Building the Kantorovich potential of five electrons on 9 sites of a square lattice

A finite lattice model has five electrons, at most one per site. The sites are A (1,0), B (1,1), C (2,1), D (0,2), E (1,2), F (2,2), G (0,3), H (1,3), J (2,3):

    A
    B C
  D E F
  G H J

The softened Coulomb pair energy 120/(r + 2) is rounded to w = 40, 35, 30, 28, 25, 24, 23 at squared distances r² = 1, 2, 4, 5, 8, 9, 10. The mean occupations are ρ = A 0.15, B 0.35, C 0.45, D 0.35, E 0.7, F 0.95, G 0.45, H 0.95, J 0.65. A plan is a mixture of configurations (lists of occupied sites) with these means, and V is the least mean repulsion of any plan. No quantum state with these occupations has less.

The pair energies are
   B  C  D  E  F  G  H  J
A 40 35 28 30 28 23 24 23
B    40 35 40 35 28 30 28
C       28 35 40 25 28 30
D          40 30 40 35 28
E             40 35 40 35
F                28 35 40
G                   40 30
H                      40

Given any potential u on the sites, call a configuration's repulsion minus its sum of u its net energy. If c is the lowest of the 126 net energies, averaging gives V ≥ c + Σ u_i ρ_i. Start from the Hartree potential Σ_{j≠i} w_ij ρ_j, rounded: u = A 135, B 157, C 149, D 155, E 163, F 145, G 147, H 144, J 151. The lowest are ACDGJ, BCDGJ, with c = 290 − 135 − 149 − 155 − 147 − 151 = −447, so V ≥ −447 + 749.45 = 302.45.

If every lowest configuration has at most k electrons in a set S, but ρ(S) > k, raising u on S by δ gains δ(ρ(S) − k), until a fuller configuration ties. Each step scans many sets for an S with a large gain. It lists the configurations that are lowest, then one that ties with them soonest and its present net energy.
1. S = FH has ρ = 1.9 but gets none from ACDGJ, BCDGJ. ACDHJ has 1 there, at 299 − 135 − 149 − 155 − 144 − 151 = −435, so δ = 12. Now u = (135, 157, 149, 155, 163, 157, 147, 156, 151), c = −447, V ≥ 325.25.
2. S = CEFHJ has ρ = 3.7 but gets at most 3 from ACDGJ, ACDHJ, ADFGJ, BCDGJ. CDEHJ has 4 there, at 339 − 149 − 155 − 163 − 156 − 151 = −435, so δ = 12. Now u = (135, 157, 161, 155, 175, 169, 147, 168, 163), c = −483, V ≥ 333.65.
3. S = BEFGHJ has ρ = 4.05 but gets at most 3 from ACDHJ, CDEHJ. BCEHJ has 4 there, at 346 − 157 − 161 − 175 − 168 − 163 = −478, so δ = 5. Now u = (135, 162, 161, 155, 180, 174, 152, 173, 168), c = −498, V ≥ 338.9.
4. S = EFH has ρ = 2.6 but gets 2 from BCEHJ, CDEHJ. AEFHJ has 3 there, at 335 − 135 − 180 − 174 − 173 − 168 = −495, so δ = 3. Now u = (135, 162, 161, 155, 183, 177, 152, 176, 168), c = −504, V ≥ 340.7.
5. S = BDFGH has ρ = 3.05 but gets 2 from AEFHJ, BCEHJ, CDEHJ. BDFHJ has 4 there, at 336 − 162 − 155 − 177 − 176 − 168 = −502, so δ = 2/2 = 1. Now u = (135, 163, 161, 156, 183, 178, 153, 177, 168), c = −506, V ≥ 341.75.
6. S = DEFGHJ has ρ = 4.05 but gets at most 4 from AEFHJ, BCEHJ, BDFHJ, BEFGJ, BEFHJ, CDEHJ, CDFHJ, CEFGH. DEFHJ has 5 there, at 363 − 156 − 183 − 178 − 177 − 168 = −499, so δ = 7. Now u = (135, 163, 161, 163, 190, 185, 160, 184, 175), c = −534, V ≥ 342.1.
7. S = GHJ has ρ = 2.05 but gets 2 from AEFHJ, BDFHJ, BEFGJ, BEFHJ, CDEHJ, CDFHJ, CEFGH, DEFHJ. BFGHJ has 3 there, at 334 − 163 − 185 − 160 − 184 − 175 = −533, so δ = 1. Now u = (135, 163, 161, 163, 190, 185, 161, 185, 176), c = −536, V ≥ 342.15.

The lowest configurations can now be mixed into ρ, and such a plan attains the bound:
probability | configuration | repulsion | sum of u
0.35 | CEFGH | 35 + 40 + 25 + 28 + 40 + 35 + 40 + 28 + 35 + 40 = 346 | 882
0.2 | BDFHJ | 35 + 35 + 30 + 28 + 30 + 35 + 28 + 35 + 40 + 40 = 336 | 872
0.15 | AEFHJ | 30 + 28 + 24 + 23 + 40 + 40 + 35 + 35 + 40 + 40 = 335 | 871
0.05 | BEFGJ | 40 + 35 + 28 + 28 + 40 + 35 + 35 + 28 + 40 + 30 = 339 | 875
0.05 | BEFHJ | 40 + 35 + 30 + 28 + 40 + 40 + 35 + 35 + 40 + 40 = 363 | 899
0.05 | BFGHJ | 35 + 28 + 30 + 28 + 28 + 35 + 40 + 40 + 30 + 40 = 334 | 870
0.05 | CDEHJ | 28 + 35 + 28 + 30 + 40 + 35 + 28 + 40 + 35 + 40 = 339 | 875
0.05 | CDFHJ | 28 + 40 + 28 + 30 + 30 + 35 + 28 + 35 + 40 + 40 = 334 | 870
0.05 | DEFHJ | 40 + 30 + 35 + 28 + 40 + 40 + 35 + 35 + 40 + 40 = 363 | 899
Hence V = 0.35·346 + 0.2·336 + 0.15·335 + 0.05·339 + 0.05·363 + 0.05·334 + 0.05·339 + 0.05·334 + 0.05·363 = 342.15, which is 32.33 below the mean field, Σ_{i<j} w_ij ρ_i ρ_j ≈ 374.48. Relative to that 32.33, the gap was 123% initially, 26% after step 2, 4.5% after step 4 and 0.15% after step 6.

A state with this density exceeds V by its mean net energy above c. The next configurations are AEFGJ (1 above), CEFGJ (1 above), CEGHJ (1 above), CEFHJ (2 above), EFGHJ (2 above) and ADFHJ (3 above), which ties with three others. So any state with this density, quantum or classical, whose repulsion is at most 342.25 has at least 90% of its probability on the nine lowest ones.